The saturation field of the Hubbard model on the square lattice

Spin-½ electrons move on an infinite two-dimensional lattice. The bond vectors, in the lattice basis, are (1,0), (0,1). Each site has four bonds.

  H = −Σ_bonds t T_ij + Σ_sites U d_i,

with T_ij = Σ_σ (c†_iσ c_jσ + h.c.), n_i = n_i↑ + n_i↓ and d_i = n_i↑ n_i↓. Here t = 1 and U = 8. There is n = 1 electron per site. A field adds −ω times the total Sᶻ. What is the least ω = ω_c at which the state with all spins up is a ground state?

Bounds are rounded outwards (lower ones down, upper ones up), and Lanczos's values of Δ up; a tiny safety margin can shift even round values. Percentages come from the printed bounds.

A lower bound on ω_c. The polarized state cannot hop, and is an eigenstate of H with energy 0 per site. If one flipped spin changes H by Δ, a dilute gas of them wins for ω < −Δ. Apply S⁻_i, summed over the cells R with phase exp(ik·R) at k = (π, π). Lanczos's recursion from this state has the diagonal elements 0, 8, 8, 8, 8 and squared couplings 16, 20, 15.2, 1636/95. Two vectors give Δ = 4 − √(16 + 16) ≤ −1.6568, and further ones −1.9999, −2.0691 and −2.0864.
A larger basis has every configuration, up to translation, that H reaches in a few steps from a flip within one site. With 145 of them, the lowest Δ is about 0.000 at k = (0, 0), −0.485 at (0, π/2), −0.944 at (0, π), −0.507 at (π/3, π/3), −1.556 at (2π/3, 2π/3), −1.537 at (π, π/2) and −2.092 at (π, π). At k = (π, π) the proved bounds are:
steps | configurations | ω_c is at least
1 | 5 | 1.6568
2 | 13 | 1.9999
3 | 25 | 2.0714
4 | 41 | 2.0871
6 | 85 | 2.0915
9 | 181 | 2.0917
Going on to 313 configurations adds nothing at this precision.
The flip can also fall apart. A hole at k = (π, π) changes H by at most −4.0000, and a distant down electron at k = (0, 0) by at most 4.0000, which together prove nothing.

An upper bound. Spread the terms of one cell of H − ωSᶻ − μ Σ n_i over equivalent places in a cluster operator h. The whole is then a positive sum of symmetric copies of h, so if all spins up is lowest in each, it is an exact ground state. The table has the least ω for which this was proved, with each type of term's total shared equally and with the shares optimized. Sites are named by position, so 10 is the site at (1,0).
row | sites | bonds | equal weights | optimized | excess over 2.0917 | seconds
(a) | 00 01 | 1 | 4.945 | 4.945 | 136% | <0.1
(b) | 00 01 10 | 2 | 4.759 | 4.001 | 91% | <0.1
(c) | 00 01 10 11 | 4 | 3.613 | 3.613 | 73% | <0.1
(d) | 00 01 02 11 | 3 | 5.169 | 3.475 | 66% | <0.1
(e) | 00 01 02 10 11 | 5 | 3.962 | 3.241 | 55% | 0.3
(f) | 01 10 11 12 21 | 4 | 5.701 | 3.124 | 49% | 0.2
(g) | 00 01 02 10 11 12 | 7 | 3.485 | 3.044 | 46% | 0.5
(h) | 01 02 10 11 12 21 | 6 | 4.455 | 2.960 | 42% | 0.8
(i) | 00 01 02 10 11 12 21 | 8 | 3.920 | 2.834 | 35% | 3

Row (a), with sites numbered from 1 as listed, has bonds 12. At ω = 4.95 and μ = 1.532, take
  h = −2 T_12 + 8(d_1 + d_2)/2 − 1.532(n_1 + n_2)/2 − 4.95(Sᶻ_1 + Sᶻ_2)/2.
All spins up has −4.007. With Sᶻ lower by ½, 1, 3/2, … the lowest levels exceed that by about 0.004, 0.003, 2.48, 4.95. So ω_c ≤ 4.95. The table's 4.945 has a separate certificate, not shown, with less rounded coefficients.

Row (b) has bonds 12 13. At ω = 4.01 and μ = 3.333, take
  h = −2(T_12 + T_13)/2 + 6 d_1 + 2(d_2 + d_3)/2 − 2.778 n_1 − 0.555(n_2 + n_3)/2 − 2.003 Sᶻ_1 − 2.007(Sᶻ_2 + Sᶻ_3)/2.
All spins up has −5.338. The levels exceed that by about 0.22, 0.003, 0.53, 0.88, 3.05, 4.01. So ω_c ≤ 4.01. The table's 4.001 has a separate certificate.

Row (g) has bonds 12 14 23 25 36 45 56. At ω = 3.05 and μ = 3.333, take
  h = −1.235(T_12 + T_23 + T_45 + T_56)/4 − 0.128(T_14 + T_36)/2 − 0.637 T_25 + 1.798(d_1 + d_3 + d_4 + d_6)/4 + 6.202(d_2 + d_5)/2 − 0.454(n_1 + n_3 + n_4 + n_6)/4 − 2.879(n_2 + n_5)/2 − 1.129(Sᶻ_1 + Sᶻ_3 + Sᶻ_4 + Sᶻ_6)/4 − 1.921(Sᶻ_2 + Sᶻ_5)/2.
All spins up has −4.858. The levels exceed that by about 0.04, 0.001, 0.12, 0.18, 0.34, 0.41, 0.56, 0.68, 1.27, 1.44, 2.68, 3.05. So ω_c ≤ 3.05. The table's 3.044 has a separate certificate.

Row (h) has bonds 12 14 25 34 45 46. At ω = 2.96 and μ = 4, take
  h = −0.145(T_12 + T_25)/2 − 1.019(T_14 + T_45)/2 − 0.836(T_34 + T_46)/2 + 1.973(d_1 + d_5)/2 − 0.068 d_2 + 1.02(d_3 + d_6)/2 + 5.075 d_4 − 0.986(n_1 + n_5)/2 + 0.034 n_2 − 0.51(n_3 + n_6)/2 − 2.538 n_4 − 0.87(Sᶻ_1 + Sᶻ_5)/2 − 0.111 Sᶻ_2 − 0.61(Sᶻ_3 + Sᶻ_6)/2 − 1.369 Sᶻ_4.
All spins up has −5.48. The levels exceed that by about 0.00008, 0.00005, 0.03, 0.10, 0.28, 0.36, 0.58, 0.68, 0.92, 1.04, 2.71, 2.96. So ω_c ≤ 2.96.

Row (i) is best, and equal weights reach only 3.485. Result: 2.0917 ≤ ω_c ≤ 2.834. So no larger complex can lie more than 0.7423 per flip below the best of the trial states. The upper bound comes from row (i), by a separate certificate that is not shown.